Order of two Bloch levels at k = (1/2, 0, 1/2) in a rhombohedral lattice with space group R32

A particle in the infinite continuum has H = −∇² + V, with

V = −0.6 C₁ − 0.6 C₂ − 0.6 C₃
C₁ = cos(2x − y) + cos(x − 2y) + cos(x + y)
C₂ = sin(2x − y) − sin(x − 2y) − sin(x + y)
C₃ = cos(2x − z) + cos(2y + z) + cos(2x − 2y + z)

The coordinates are the phases bᵢ·r of the conventional cell's reciprocal basis, so ∇² = ∂x² + ∂x∂y + ∂y² + 0.75∂z², with energies in units of ħ²b₁²/2m. Reciprocal vectors G = (h, j, l) have integer entries with j + l − h divisible by 3, and |G|² = h² + hj + j² + 0.75l².

At Bloch vector k = (1/2, 0, 1/2), sector A is even under (x, y, z) → (−x, −x + y, −z). Sector B is odd under (−x, −x + y, −z). Bound their lowest levels, E_A and E_B, and Δ = E_B − E_A.

Bounds are rounded outwards (lower ones down, upper ones up), and each term in a sum's upper bound is rounded up. Percentages and bounds on Δ come from the printed numbers.

Term by term V ≥ −(0.6×3 + 0.6×3 + 0.6×3) = −5.4, and subdividing the cell proves V ≥ v = −3.61.

Sector A has symmetrized waves of kinetic energy 0.4375, 1.9375, 1.9375, …, of which ten are needed.

function | kinetic energy t | mean square
f₁ = cos(x/2 + z/2) | 0.4375 | 1/2
f₂ = cos(3x/2 − y − z/2) + cos(x/2 + y − z/2) | 1.9375 | 1
f₃ = sin(3x/2 − y − z/2) − sin(x/2 + y − z/2) | 1.9375 | 1
f₄ = cos(3x/2 − 2y + z/2) + cos(x/2 − 2y − z/2) | 3.4375 | 1
f₅ = sin(3x/2 − 2y + z/2) + sin(x/2 − 2y − z/2) | 3.4375 | 1
f₆ = cos(3x/2 − 3z/2) | 3.9375 | 1/2
f₇ = cos(5x/2 − y + z/2) + cos(3x/2 + y + z/2) | 4.9375 | 1
f₈ = sin(5x/2 − y + z/2) − sin(3x/2 + y + z/2) | 4.9375 | 1
f₉ = cos(5x/2 − z/2) | 6.4375 | 1/2
f₁₀ = cos(5x/2 − 2y + 3z/2) + cos(x/2 + 2y + 3z/2) | 6.9375 | 1

C₁f₁ = (1/2) f₂ + (1/2) f₄ + (1/2) f₇
C₂f₁ = (1/2) f₃ − (1/2) f₅ + (1/2) f₈
C₃f₁ = (1/2) f₄ + (1/2) f₆ + (1/2) f₉ + (1/2) f₁₀
Vf₁ = −0.3 f₂ − 0.3 f₃ − 0.6 f₄ + 0.3 f₅ − 0.3 f₆ − 0.3 f₇ − 0.3 f₈ − 0.3 f₉ − 0.3 f₁₀

So f₁ has energy θ = 0.4375, and squared couplings (after normalization) w₂ = 0.3²×2 = 0.18, w₃ = 0.3²×2 = 0.18, w₄ = 0.6²×2 = 0.72, w₅ = 0.3²×2 = 0.18, w₆ = 0.3² = 0.09, w₇ = 0.3²×2 = 0.18, w₈ = 0.3²×2 = 0.18, w₉ = 0.3² = 0.09 and w₁₀ = 0.3²×2 = 0.18. Orthogonal to f₁, H ≥ t + v ≥ 1.9375 − 3.61 = −1.6725. By the Schur complement, any E below −1.6725 with Σ w/(t + v − E) ≤ θ − E is a lower bound. At E = −1.9 the sum is 0.36/0.2275 + 0.9/1.7275 + 0.09/2.2275 + 0.36/3.2275 + 0.09/4.7275 + 0.18/5.2275 ≤ 1.583 + 0.521 + 0.041 + 0.112 + 0.020 + 0.035 = 2.312, and θ − E = 2.3375, so E_A ≥ −1.9. Temple's inequality gives nothing from f₁, since −1.6725, the bound on the sector's second level, doesn't exceed θ. V averages 0 in f₄, so f₁ + u f₄ has energy (0.4375 − 2.4 u + 6.875 u²)/(1 + 2 u²), and u = 0.19 gives E_A ≤ 0.22.

Sector B starts at t = 0.4375, 1.9375, 1.9375, …, of which ten are needed.

function | t | mean square
g₁ = sin(x/2 + z/2) | 0.4375 | 1/2
g₂ = cos(3x/2 − y − z/2) − cos(x/2 + y − z/2) | 1.9375 | 1
g₃ = sin(3x/2 − y − z/2) + sin(x/2 + y − z/2) | 1.9375 | 1
g₄ = cos(3x/2 − 2y + z/2) − cos(x/2 − 2y − z/2) | 3.4375 | 1
g₅ = sin(3x/2 − 2y + z/2) − sin(x/2 − 2y − z/2) | 3.4375 | 1
g₆ = sin(3x/2 − 3z/2) | 3.9375 | 1/2
g₇ = cos(5x/2 − y + z/2) − cos(3x/2 + y + z/2) | 4.9375 | 1
g₈ = sin(5x/2 − y + z/2) + sin(3x/2 + y + z/2) | 4.9375 | 1
g₉ = sin(5x/2 − z/2) | 6.4375 | 1/2
g₁₀ = sin(5x/2 − 2y + 3z/2) + sin(x/2 + 2y + 3z/2) | 6.9375 | 1

C₁g₁ = −(1/2) g₃ + (1/2) g₅ + (1/2) g₈
C₂g₁ = (1/2) g₂ + (1/2) g₄ − (1/2) g₇
C₃g₁ = −(1/2) g₅ − (1/2) g₆ + (1/2) g₉ + (1/2) g₁₀
Vg₁ = −0.3 g₂ + 0.3 g₃ − 0.3 g₄ + 0.3 g₆ + 0.3 g₇ − 0.3 g₈ − 0.3 g₉ − 0.3 g₁₀

Here θ = 0.4375, and w₂ = 0.3²×2 = 0.18, w₃ = 0.3²×2 = 0.18, w₄ = 0.3²×2 = 0.18, w₆ = 0.3² = 0.09, w₇ = 0.3²×2 = 0.18, w₈ = 0.3²×2 = 0.18, w₉ = 0.3² = 0.09 and w₁₀ = 0.3²×2 = 0.18. E must stay below 1.9375 − 3.61 = −1.6725. At E = −1.86 the sum is 0.36/0.1875 + 0.18/1.6875 + 0.09/2.1875 + 0.36/3.1875 + 0.09/4.6875 + 0.18/5.1875 ≤ 1.920 + 0.107 + 0.042 + 0.113 + 0.020 + 0.035 = 2.237, and θ − E = 2.2975, so E_B ≥ −1.86. Temple fails, as −1.6725 ≤ θ. V averages 0.6 in g₂, so g₁ + u g₂ has energy (0.4375 − 1.2 u + 5.075 u²)/(1 + 2 u²), and u = 0.14 gives E_B ≤ 0.36.

So far −2.08 ≤ Δ ≤ 2.26, which leaves the order open. Now let P project on a sector's n functions of least kinetic energy, listed above or not. Ritz's upper bound ignores the rest. Schur's lower bound keeps the couplings to them, but lowers V to −3.61 among them. Aronszajn's lowers W = V + 3.61 ≥ 0 to WP(PWP)⁻¹PW, and also bounds the second level, which Temple's inequality needs.

sector | n | Ritz (upper) | Schur | Aronszajn | Temple | (upper − best lower)/splitting | time
A | 1 | 0.44 | −1.90 | −1.75 | no bound | 671% | 4 ms
A | 3 | 0.22 | −1.24 | −1.19 | no bound | 432% | 4 ms
A | 7 | −0.01 | −0.54 | −0.43 | −3.42 | 129% | 4 ms
A | 19 | −0.173 | −0.225 | −0.219 | −0.434 | 14% | 6 ms
A | 46 | −0.2039 | −0.2069 | −0.2068 | −0.2350 | 0.89% | 10 ms
A | 106 | −0.206220 | −0.206274 | −0.206273 | −0.207205 | 0.016% | 25 ms
A | 237 | −0.20626689 | −0.20626701 | −0.20626701 | −0.20627067 | 3.7×10⁻⁵% | 0.1 s
B | 1 | 0.44 | −1.86 | −1.75 | no bound | 671% | 5 ms
B | 3 | 0.28 | −1.21 | −1.18 | no bound | 448% | 4 ms
B | 7 | 0.25 | −0.28 | −0.17 | −138.21 | 129% | 5 ms
B | 19 | 0.130 | 0.112 | 0.114 | 0.054 | 4.9% | 6 ms
B | 46 | 0.12063 | 0.11968 | 0.11971 | 0.11123 | 0.28% | 11 ms
B | 106 | 0.119909 | 0.119895 | 0.119895 | 0.119681 | 0.0043% | 26 ms
B | 237 | 0.11989685 | 0.11989683 | 0.11989682 | 0.11989632 | 6.1×10⁻⁶% | 0.1 s

Hence 0.32616372 ≤ Δ ≤ 0.32616386, and A is lower. Among all the levels at this k (uncertified), E_A is band 1 and E_B is band 2.

First-order perturbation theory gives Δ = 0, missing the splitting. Second order gives 0.4375 − 0.36/1.5 − 0.9/3 − 0.09/3.5 − 0.36/4.5 − 0.09/6 − 0.18/6.5 ≈ −0.251 for A, which is provably too low, by about 14% of |Δ|. For B it gives 0.4375 − 0.36/1.5 − 0.18/3 − 0.09/3.5 − 0.36/4.5 − 0.09/6 − 0.18/6.5 ≈ −0.011, which is provably too low, by about 40% of |Δ|.

Against E_A ≈ −0.206, at n = 7 the Ritz value, −0.015, is 0.191 too high and the Schur bound, −0.539, is 0.333 too low. The omitted part of the state has mean kinetic energy 5.6 and mean potential −0.7 (uncertified), where the bound assumes −3.61. Giving every omitted function the least of their kinetic energies, 3.9375, makes the Schur bound −0.974, which multiplies its error by 2.3. Using the floor −5.4 instead makes the Schur bound −1.729, which multiplies its error by 4.6.